A two-electron GaSb quantum dot in a magnetic field

Two electrons move in a continuous plane with ħω₀ = 10 meV of parabolic confinement and a perpendicular field of 10 T. GaSb is modelled by one band with m* = 0.041, dielectric constant 15.7 and |g*| = 9, taking 1 hartree = 27211.4 meV and μ_B = 0.057884 meV/T as exact. Is the ground state a singlet or a triplet?

Bounds on ε, on energies and on the fields at which levels change order are rounded outwards (lower ones down, upper ones up). Percentages come from the printed bounds.

In meV, ½ħω_c = 0.057884 × 10/0.041 = 14.1180, ħω = √(10² + 14.1180²) = 17.3008, and the effective hartree is 27211.4 × 0.041/15.7² = 4.52622. So the relative motion is p² + r²/4 + λ/r with λ = √(4.52622/17.3008) = 0.511487. If λ/r raises its lowest level of angular momentum m by ε, the energy is 17.3008(2 + m + ε) − 14.1180m, less 9 × 0.057884 × 10 = 5.2096 for the triplets of odd m. Only m ≥ 0 can win.

In the free state, Bazley gives ε ≥ min(λ/⟨r⟩, 2), and first order ε ≤ λ⟨r⟩/(2m + 1). The tangent 1/r ≥ 3/2a − r²/2a³ leaves an oscillator.
m | ⟨r⟩ | Bazley | a | tangent | first order
0 | √(π/2) | 0.408 | 1.5 | 0.5115 + 1(√0.6969 − 1), so 0.346 | 0.642
1 | (3/2)√(π/2) | 0.272 | 2.1 | 0.3653 + 2(√0.8895 − 1), so 0.251 | 0.321
2 | (15/8)√(π/2) | 0.217 | 2.5 | 0.30689 + 3(√0.93453 − 1), so 0.207 | 0.241

Now let f be that state times n powers of r. Rayleigh–Ritz gives upper bounds, and the inner projection λ/r ≥ λ|g⟩⟨g|r|g⟩⁻¹⟨g|, on the functions g = (free Hamiltonian − energy)f, gives lower ones.
m | at λ = 0 | simple bounds | n = 8
0 | 34.602 | [41.660, 45.709] | [44.36639, 44.36640]
1 | 32.575 | [37.280, 38.129] | [37.97825, 37.97826]
2 | 40.967 | [44.721, 45.137] | [45.07690, 45.07691]
The tangent at a = 2.9 puts m = 3 above 42.050 even with the Zeeman term, and rises by about 2.8 for each further m. So the ground state is the m = 1 triplet, with the m = 0 singlet 6.38813 to 6.38815 meV higher. The simple bounds already decide among the listed m.

The first five m have these energies at other fields, where a higher m may lie lower.
B (T) | ħω | λ | m = 0 | m = 1 | m = 2 | m = 3 | m = 4
0 | √(100 + 0²) = 10.00 | 0.6728 | [27.170, 27.171] | [34.075, 34.076] | [43.112, 43.113] | [52.610, 52.611] | [62.290, 62.291]
2.5 | √(100 + 3.5295²) = 10.605 | 0.6533 | [28.622, 28.623] | [31.183, 31.184] | [38.566, 38.567] | [43.820, 43.821] | [51.869, 51.870]
5 | √(100 + 7.059²) = 12.24 | 0.6081 | [32.522, 32.523] | [31.581, 31.582] | [38.293, 38.294] | [40.311, 40.312] | [47.743, 47.744]
15 | √(100 + 21.18²) = 23.42 | 0.4396 | [58.386, 58.387] | [47.575, 47.576] | [56.112, 56.113] | [49.759, 49.760] | [59.321, 59.322]
20 | √(100 + 28.2361²) = 29.9546 | 0.3887 | [73.124, 73.125] | [58.361, 58.362] | [68.769, 68.770] | [59.181, 59.182] | [70.758, 70.759]
30 | √(100 + 42.354²) = 43.519 | 0.3225 | [103.219, 103.220] | [81.223, 81.224] | [95.912, 95.913] | [80.374, 80.375] | [96.490, 96.491]

These selected pairs of levels provably change order:
m | n | between (T) | width/upper end | time
0 and 1 | 2 | 4.257 and 4.316 | 1.4% | 0.31 s
0 and 1 | 3 | 4.2754 and 4.2789 | 0.082% | 0.32 s
0 and 1 | 4 | 4.27631 and 4.27659 | 0.0065% | 0.31 s
0 and 1 | 6 | 4.27637 and 4.27638 | 0.00023% | 0.31 s
1 and 3 | 8 | 24.21702 and 24.21703 | 4.1×10⁻⁵% | 0.32 s